Moments of a positive wave function for a particle on the 3-sphere

(a) A particle on the unit 3-sphere has H = −∇² + V with V = −6 cos θ − 9 cos²θ (ħ²/2m = 1), where θ is the angle from a pole. E₀ is its lowest energy. Enclose E₀ by the method of Handy and Bessis, with no trial state.
(b) As in (a), with V = −16 cos θ − 9 cos²θ.

Bounds are rounded outwards (lower ones down, upper ones up). Gaps and percentages come from the rounded numbers as printed.

(a) The ground state has no node, so work among functions of θ alone. Here ∇²ψ = ψ″ + 2ψ′ cot θ, with weight sin²θ. With c = cos θ ∈ [−1, 1], V = −9c² − 6c.

The lowest eigenfunction ψ is positive, so μₙ = (cⁿ e^(3c), ψ) are moments of a positive measure; set μ₀ = 1. Moving H onto the test function gives Eμₙ = (H(cⁿ e^(3c)), ψ), which fixes each next moment.

Eμ₀ = 3μ₁ − 9μ₀ gives μ₁ = (E + 9)/3. As c + 1 ≥ 0, μ₀ + μ₁ ≥ 0, that is E ≥ −12. As 1 − c ≥ 0, μ₀ − μ₁ ≥ 0, that is E ≤ −6.

Eμ₁ = −6μ₀ − 6μ₁ + 9μ₂ gives μ₂ = (E² + 15E + 72)/27. As (c + 1)(1 − c) ≥ 0, μ₀ − μ₂ ≥ 0, that is −E² − 15E − 45 ≥ 0. Its real zeros are near −10.854 and −4.15. It is negative on [−12, −10.9], so E₀ > −10.9. By Cauchy–Schwarz, μ₀μ₂ − μ₁² ≥ 0, that is −2E² − 39E − 171 ≥ 0. Its real zeros are near −12.8 and −6.65767. It is negative on [−6.657, −6], so E₀ < −6.657.

Eμ₂ = −2μ₀ − 12μ₁ − μ₂ + 15μ₃ gives μ₃ = (E³ + 16E² + 195E + 1098)/405. By Cauchy–Schwarz with weight 1 + c, (μ₀ + μ₁)(μ₂ + μ₃) − (μ₁ + μ₂)² ≥ 0, that is −2E⁴ − 111E³ − 2034E² − 15066E − 38637 ≥ 0. Its real zeros are near −27.7, −12.7, −9.000 and −6.09. It is negative on [−10.9, −9.1], so E₀ > −9.1. By Cauchy–Schwarz with weight 1 − c, (μ₀ − μ₁)(μ₂ − μ₃) − (μ₁ − μ₂)² ≥ 0, that is −2E⁴ − 39E³ − 162E² + 54E − 81 ≥ 0. Its real zeros are near −13.2 and −6.72478. It is negative on [−6.724, −6.657], so E₀ < −6.724.

Eμ₃ = −6μ₁ − 18μ₂ + 6μ₃ + 21μ₄ gives μ₄ = (E⁴ + 10E³ + 369E² + 4788E + 20142)/8505. By Cauchy–Schwarz with weight 1 − c², (μ₀ − μ₂)(μ₂ − μ₄) − (μ₁ − μ₃)² ≥ 0, that is −2E⁶ − 99E⁵ − 1387E⁴ − 5187E³ + 5193E² − 77895E − 666873 ≥ 0. Its real zeros are near −28.5, −12.6, −7.5839 and −6.31. It is negative on [−9.1, −7.59], so E₀ > −7.59.

Eμ₄ = −12μ₂ − 24μ₃ + 15μ₄ + 27μ₅ gives μ₅ = (E⁵ − 5E⁴ + 723E³ + 11097E² + 103302E + 523422)/229635. As (c + 1)(1 − c)⁴ ≥ 0, μ₀ − 3μ₁ + 2μ₂ + 2μ₃ − 3μ₄ + μ₅ ≥ 0, that is E⁵ − 86E⁴ + 1047E³ + 16362E² − 37881E − 475308 ≥ 0. Its real zeros are near −7.3227, −6.12, 5.96, 26.7 and 66.8. It is negative on [−7.59, −7.33], so E₀ > −7.33. As (1 − c)⁵ ≥ 0, μ₀ − 5μ₁ + 10μ₂ − 10μ₃ + 5μ₄ − μ₅ ≥ 0, that is −E⁵ + 140E⁴ − 5043E³ + 33048E² + 330453E − 1121202 ≥ 0. Its real zeros are near −6.740270, 2.90, 16.2, 40.9 and 86.7. It is negative on [−6.7402, −6.724], so E₀ < −6.7402.

So −7.3300 ≤ E₀ ≤ −6.7402, a gap of 7.1% of the zero-point energy (8.25). Numerically (uncertified) E₀ ≈ −6.74951. On the same scale the lower bounds −12.0000, −10.9000, −9.1000, −7.5900 and −7.3300 miss it by 64%, 50%, 28%, 10% and 7.0%, and the upper bounds −6.0000, −6.6570, −6.7240 and −6.7402 by 9.1%, 1.1%, 0.31% and 0.11%.

(b) With c = cos θ ∈ [−1, 1], V = −9c² − 16c.

Eμ₀ = −9μ₀ − 7μ₁ gives μ₁ = (−E − 9)/7. As 1 − c ≥ 0, μ₀ − μ₁ ≥ 0, that is E ≥ −16. As c + 1 ≥ 0, μ₀ + μ₁ ≥ 0, that is E ≤ −2.

Eμ₁ = −6μ₀ − 6μ₁ − μ₂ gives μ₂ = (E² + 15E + 12)/7. As (c + 1)(1 − c) ≥ 0, μ₀ − μ₂ ≥ 0, that is −E² − 15E − 5 ≥ 0. Its real zeros are near −14.6589 and −0.341. It is negative on [−16, −14.66], so E₀ > −14.66. By Cauchy–Schwarz, μ₀μ₂ − μ₁² ≥ 0, that is 2E² + 29E + 1 ≥ 0. Its real zeros are near −14.46543 and −0.0346. It is negative on [−14.465, −2], so E₀ < −14.465.

Eμ₂ = −2μ₀ − 12μ₁ − μ₂ + 5μ₃ gives μ₃ = (E³ + 16E² + 15E − 82)/35. By Cauchy–Schwarz with weight 1 + c, (μ₀ + μ₁)(μ₂ + μ₃) − (μ₁ + μ₂)² ≥ 0, that is −6E⁴ − 163E³ − 1142E² − 578E − 1 ≥ 0. Its real zeros are near −14.489576, −12.1, −0.546 and −0.00174. It is negative on [−14.66, −14.4896], so E₀ > −14.4896. By Cauchy–Schwarz with weight 1 − c, (μ₀ − μ₁)(μ₂ − μ₃) − (μ₁ − μ₂)² ≥ 0, that is −6E⁴ − 187E³ − 1606E² − 2258E + 67 ≥ 0. Its real zeros are near −14.9, −14.481498, −1.78 and 0.0291. It is negative on [−14.4814, −14.465], so E₀ < −14.4814.

So −14.4896 ≤ E₀ ≤ −14.4814, a gap of 0.078% of the zero-point energy (10.5). Numerically (uncertified) E₀ ≈ −14.48260. On the same scale the lower bounds −16.0000, −14.6600 and −14.4896 miss it by 14%, 1.7% and 0.067%, and the upper bounds −2.0000, −14.4650 and −14.4814 by 119%, 0.17% and 0.011%.